An SU(N) antiferromagnet on a graph of seven sites and ten bonds

Each site has one of N colours A, B, …, and Pᵢⱼ swaps two sites. Enclose the lowest eigenvalue E₀ of
  (a) H = 2P₁₂ + P₂₃ + P₂₄ + 2P₂₅ + 4P₃₄ + P₃₅ + 2P₃₆ + P₄₅ + 2P₄₆ + 2P₅₇, with N = 4
  (b) H = 4P₁₂ + 2P₂₃ + 2P₂₄ + 2P₂₅ + 2P₃₄ + 2P₃₅ + P₃₆ + 2P₄₅ + P₄₆ + 4P₅₇, with N = 3
  (c) H = 2P₁₂ + 2P₂₃ + 2P₂₄ + P₂₅ + P₃₄ + 2P₃₅ + 3P₃₆ + 2P₄₅ + 3P₄₆ + 2P₅₇, with N = 3
  (d) H = P₁₂ + 4P₂₃ + 4P₂₄ + P₂₅ + 4P₃₄ + 4P₃₅ + P₃₆ + 4P₄₅ + P₄₆ + P₅₇, with N = 3

Bounds are rounded outwards (lower ones down, upper ones up). Percentages come from the rounded numbers as printed.

(a) Each swap is ±1, so E₀ ≥ −18. A group of sites is classified by Young diagrams of at most N rows, written by their row lengths. The sum of the swaps of a new site with the group equals the content of the new box, its column minus its row (Jucys and Murphy). Too few colours forbid the lowest contents. Split H into the left sides of
  P₂₃ + P₃₄ + P₃₅ + P₃₆ ≥ −3: site 3's box has content at least 1 − N = −3
  P₂₄ + P₃₄ + P₄₅ + P₄₆ ≥ −3: site 4's box has content at least −3
  2P₁₂ + 2P₂₅ + 2P₃₄ + P₃₆ + P₄₆ + 2P₅₇ ≥ −10
The shared terms add up: 2 + 1 + 1 = 4 for P₃₄; 1 + 1 = 2 for P₃₆, P₄₆. So E₀ ≥ −16.

For an upper bound, take the antisymmetric states of colours ABCD on sites 1, 2, 5 and 7; ABD on sites 3, 4 and 6. A swap is −1 within a group, and between groups its mean is the chance that the two colours agree. So ⟨H⟩ = 2·(−1) + 1/4 + 1/4 + 2·(−1) + 4·(−1) + 1/4 + 2·(−1) + 1/4 + 2·(−1) + 2·(−1) = −13.

Hence −16 ≤ E₀ ≤ −13, a gap of 17% of the trial energy's depth below the spectrum's mean (at 9/2).

(b) Each swap is ±1, so E₀ ≥ −22. Split H into the left sides of
  P₁₂ + P₂₃ + P₂₄ + P₂₅ ≥ −2: site 2's box has content at least −2
  P₂₃ + P₃₄ + P₃₅ + P₃₆ ≥ −2: site 3's box has content at least −2
  P₂₄ + P₃₄ + P₄₅ + P₄₆ ≥ −2: site 4's box has content at least −2
  P₂₅ + P₃₅ + P₄₅ + P₅₇ ≥ −2: site 5's box has content at least −2
  3P₁₂ + 3P₅₇ ≥ −6
Here 3 + 1 = 4 for P₁₂, P₅₇; 1 + 1 = 2 for P₂₃, P₂₄, P₂₅, P₃₄, P₃₅, P₄₅. So E₀ ≥ −14.

For an upper bound, take the antisymmetric states of colours AB on sites 1 and 2; ABC on sites 3, 4 and 6; AC on sites 5 and 7. So ⟨H⟩ = 4·(−1) + 2·(1/3) + 2·(1/3) + 2·(1/4) + 2·(−1) + 2·(1/3) − 1 + 2·(1/3) − 1 + 4·(−1) = −53/6 ≤ −8.8333.

Hence −14 ≤ E₀ ≤ −8.8333, a gap of 32% of the trial energy's depth below the spectrum's mean (at 22/3). Numerically (uncertified) E₀ ≈ −10.6451, so the lower bound has 65% of the slack.

(c) Each swap is ±1, so E₀ ≥ −20. The swaps of two new sites with a group add up to their two contents minus their own swap, which must be 1 if their boxes share a row and −1 if they share a column. Split H into the left sides of
  P₂₃ + P₂₄ + P₃₆ + P₄₆ ≥ −2: adding 2 and 6 to {3, 4} gives at least 1 − 2 − 1 from (1, 1), −1 + 0 − 1 from (2)
  (1/2)(P₁₂ + P₂₃ + P₂₄ + P₂₅) ≥ −1: site 2's box has content at least −2
  (3/2)(P₃₅ + P₃₆ + P₄₅ + P₄₆) ≥ −3: adding 3 and 4 to {5, 6} gives at least 1 − 2 − 1 from (1, 1), −1 + 0 − 1 from (2)
  (1/2)(P₂₃ + P₃₄ + P₃₆) ≥ −1: site 3's box has content at least −2
  (1/2)(P₂₄ + P₃₄ + P₄₅ + P₄₆) ≥ −1: site 4's box has content at least −2
  (1/2)(P₂₅ + P₃₅ + P₅₇) ≥ −1: site 5's box has content at least −2
  (3/2)P₁₂ + (3/2)P₅₇ ≥ −3
Here 3/2 + 1/2 = 2 for P₁₂, P₅₇, P₃₅, P₄₅; 1 + 1/2 + 1/2 = 2 for P₂₃, P₂₄; 1 + 3/2 + 1/2 = 3 for P₃₆, P₄₆; 1/2 + 1/2 = 1 for P₂₅, P₃₄. So E₀ ≥ −12.

For an upper bound, take the antisymmetric states of colours AC on sites 1 and 2; ABC on sites 3, 4 and 6; BC on sites 5 and 7. So ⟨H⟩ = 2·(−1) + 2·(1/3) + 2·(1/3) + 1/4 − 1 + 2·(1/3) + 3·(−1) + 2·(1/3) + 3·(−1) + 2·(−1) = −97/12 ≤ −8.0833.

Hence −12 ≤ E₀ ≤ −8.0833, a gap of 27% of the trial energy's depth below the spectrum's mean (at 20/3). Numerically E₀ ≈ −9.1138, so the lower bound has 74% of the slack.

(d) Each swap is ±1, so E₀ ≥ −25. All the swaps within a group add up to the sum of its contents. Split H into the left sides of
  (1/2)(P₂₃ + P₂₄ + P₃₅ + P₄₅) ≥ −1: adding 2 and 5 to {3, 4} gives at least 1 − 2 − 1 from (1, 1), −1 + 0 − 1 from (2)
  P₁₂ + P₂₃ + P₂₄ ≥ −2: site 2's box has content at least −2
  (1/2)(P₂₃ + P₃₄ + P₃₅) ≥ −1: site 3's box has content at least −2
  P₂₃ + P₃₄ + P₃₅ + P₃₆ ≥ −2: site 3's box has content at least −2
  (1/2)(P₂₄ + P₃₄ + P₄₅) ≥ −1: site 4's box has content at least −2
  P₂₄ + P₃₄ + P₄₅ + P₄₆ ≥ −2: site 4's box has content at least −2
  P₃₅ + P₄₅ + P₅₇ ≥ −2: site 5's box has content at least −2
  P₂₃ + P₂₄ + P₂₅ + P₃₄ + P₃₅ + P₄₅ ≥ −2: the narrowest diagram has contents 0, −1, −2, 1
Here 1/2 + 1 + 1/2 + 1 + 1 = 4 for P₂₃, P₂₄, P₃₄; 1/2 + 1/2 + 1 + 1 + 1 = 4 for P₃₅, P₄₅. So E₀ ≥ −13.

For an upper bound, take the antisymmetric states of colours AB on sites 1 and 2; ABC on sites 3, 4 and 5; C on site 6; C on site 7. So ⟨H⟩ = −1 + 4·(1/3) + 4·(1/3) + 1/3 + 4·(−1) + 4·(−1) + 1/3 + 4·(−1) + 1/3 + 1/3 = −9.

Hence −13 ≤ E₀ ≤ −9, a gap of 23% of the trial energy's depth below the spectrum's mean (at 25/3). Numerically E₀ ≈ −11.5154, so the upper bound has 63% of the slack.